SU(3) electrons at fillings 1/2, 3/5 and 4/3 of the n = 1 Landau level, between two metal gates

Electrons with three degenerate flavours on the infinite plane are confined to the n = 1 Landau level, with ν particles per flux quantum. Lengths are in magnetic lengths ℓ, and energies in e²/ℓ. Metal planes lie at distance 0.6 on both sides. The pair potential is v(r) = Σⱼ (−1)ʲ/√(r² + 1.44j²), summed over all integers j, with transform v̂(k) = 2π tanh(0.6k)/k. The level's form factor is F = 1 − (1/2)x, with x = k². We bound ε, the least interaction energy per particle less the uniform mean field, over all flavour states, in this projected model.

Bounds are rounded outwards: lower ones and their terms down, and upper ones (the trial states' energies) up. Gaps and percentages come from the printed numbers.

The guiding centres Rⱼ have a structure factor s = ⟨|Σⱼ exp(ik·Rⱼ)|²⟩/N ≥ 0, averaged over angles and without the mean density's peak. Write x = k² and [f] = ∫s f exp(−x/2) dx. A particle has on average aₘ = 2ν − 2(−1)ᵐ + [Lₘ] ≥ 0 partners of relative angular momentum m, with Laguerre's Lₘ(x). Swapping a pair's flavours gives −(−1)ᵐ, so the SU(3) generators' structure factor, also nonnegative, has moments [Lₘ]′ = 16/3 − (4/3)aₘ for even m and −16/3 + (2/3)aₘ for odd m. With U = (1 − (1/2)x)² v̂/(4π), ε = ε₀ + [U]/2, where ε₀ = −½∫U exp(−x/2) dx = −0.20126, rounded down. Since s ≥ 0, any W ≤ U has [W] ≤ [U], and any Y ≥ 0 has [Y] ≥ 0. A certificate is a W whose moment the constraints bound from below. Interval arithmetic proves each inequality for all x > 0.

ν = 1/2.
W = 0.0886L₀ + 0.0873L₂ + 0.0083L₃ = 0.1842 − 0.1995x + 0.1122x²/2 − 0.0083x³/6 ≤ U

x | 0.5 | 1 | 2.4 | 4 | 7 | 10.5 | 15
U | 0.1593 | 0.0671 | 0.0094 | 0.2084 | 1.086 | 2.675 | 5.351
W | 0.0983 | 0.0394 | 0.0094 | 0.1953 | 1.062 | 2.673 | 5.145

So [W] = 0.3352 − 0.3684ν + 0.0886a₀ + 0.0873a₂ + 0.0083a₃, and ε ≥ −0.20126 + 0.07550 = −0.12576.

ν = 3/5.
W = 0.087L₀ + 0.086L₂ + 0.008L₃ = 0.181 − 0.196x + 0.11x²/2 − 0.008x³/6 ≤ U

x | 0.5 | 1 | 2.3 | 4 | 7 | 11.7 | 15
U | 0.1593 | 0.0671 | 0.0053 | 0.2084 | 1.086 | 3.327 | 5.351
W | 0.0966 | 0.0387 | 0.0049 | 0.1917 | 1.047 | 3.281 | 5.116

So [W] = 0.33 − 0.362ν + 0.087a₀ + 0.086a₂ + 0.008a₃, and ε ≥ −0.20126 + 0.05640 = −0.14486.

ν = 4/3. No short certificate was found that gains much.

Upper bounds come from Hartree–Fock states with full flavours and one partly filled. Uniform occupation f of a flavour gives its particles fε₀. One crystal that converged poorly is left out.

State | ν = 1/2 | ν = 3/5 | ν = 4/3
uniform occupation | −0.1006 | −0.1207 | −0.1677
stripes | −0.1114 (period 5) | −0.1291 (period 4.9) | −0.1710 (period 4.8)
triangular Wigner crystal | −0.1067 | −0.1273 (of holes) | −0.1710
triangular crystal of 2-particle bubbles | −0.1114 | −0.1297 (of holes) | −0.1711
triangular crystal of 3-particle bubbles | −0.1096 | −0.1263 (of holes) | –

Optimized lower bounds follow, first from the pair constraints up to a given m, and last with one group of them left out.

Constraints | ν = 1/2 | ν = 3/5 | ν = 4/3 | Time
s ≥ 0 alone | −0.2013 | −0.2013 | −0.2013 | –
m ≤ 1 | −0.2013 | −0.2013 | −0.2013 | 0.03 s
m ≤ 3 | −0.1257 | −0.1440 | −0.2013 | 0.05 s
m ≤ 5 | −0.1257 | −0.1440 | −0.2013 | 0.07 s
m ≤ 7 | −0.1257 | −0.1439 | −0.2013 | 0.09 s
m ≤ 11 | −0.1257 | −0.1439 | −0.2013 | 0.1 s
m ≤ 15 | −0.1256 | −0.1438 | −0.2013 | 0.2 s
m ≤ 19 | −0.1256 | −0.1438 | −0.2013 | 0.2 s
m ≤ 18 without aₘ ≥ 0 | −0.2013 | −0.2013 | −0.2013 | –
m ≤ 19 without the flavour channel | −0.1256 | −0.1438 | −0.2013 | –

With gaps relative to the best trial energy:
At ν = 1/2, −0.1256 ≤ ε ≤ −0.1114 (13%); at maximal polarization, the pair constraints of the one partly filled flavour give ε ≥ −0.1247.
At ν = 3/5, −0.1438 ≤ ε ≤ −0.1297 (11%); at maximal polarization, the pair constraints of the one partly filled flavour give ε ≥ −0.1381.
At ν = 4/3, −0.2013 ≤ ε ≤ −0.1711 (18%); at maximal polarization, the pair constraints of the one partly filled flavour give ε ≥ −0.1745.

The first amplitudes at the relaxations' optima are uncertified, and 0 means under 0.0005. They're left out for ν = 4/3.

m | 0 | 1 | 2 | 3 | 4 | 5 | 6 | 7
pseudopotential Vₘ | 0.138 | 0.0280 | 0.107 | 0.0194 | 0.00529 | 0.00167 | 0.000581 | 0.000218
ν = 1/2: aₘ with pair constraints | 0 | 1.20 | 0 | 0 | 1.17 | 5.31 | 0 | 0
in the best trial state | 0 | 1.46 | 0 | 1.64 | 0 | 2.28 | 0 | 2.47
ν = 3/5: aₘ with pair constraints | 0 | 1.87 | 0 | 0 | 2.57 | 3.76 | 0 | 0
in the best trial state | 0 | 2.09 | 0 | 1.90 | 0 | 2.46 | 0 | 2.71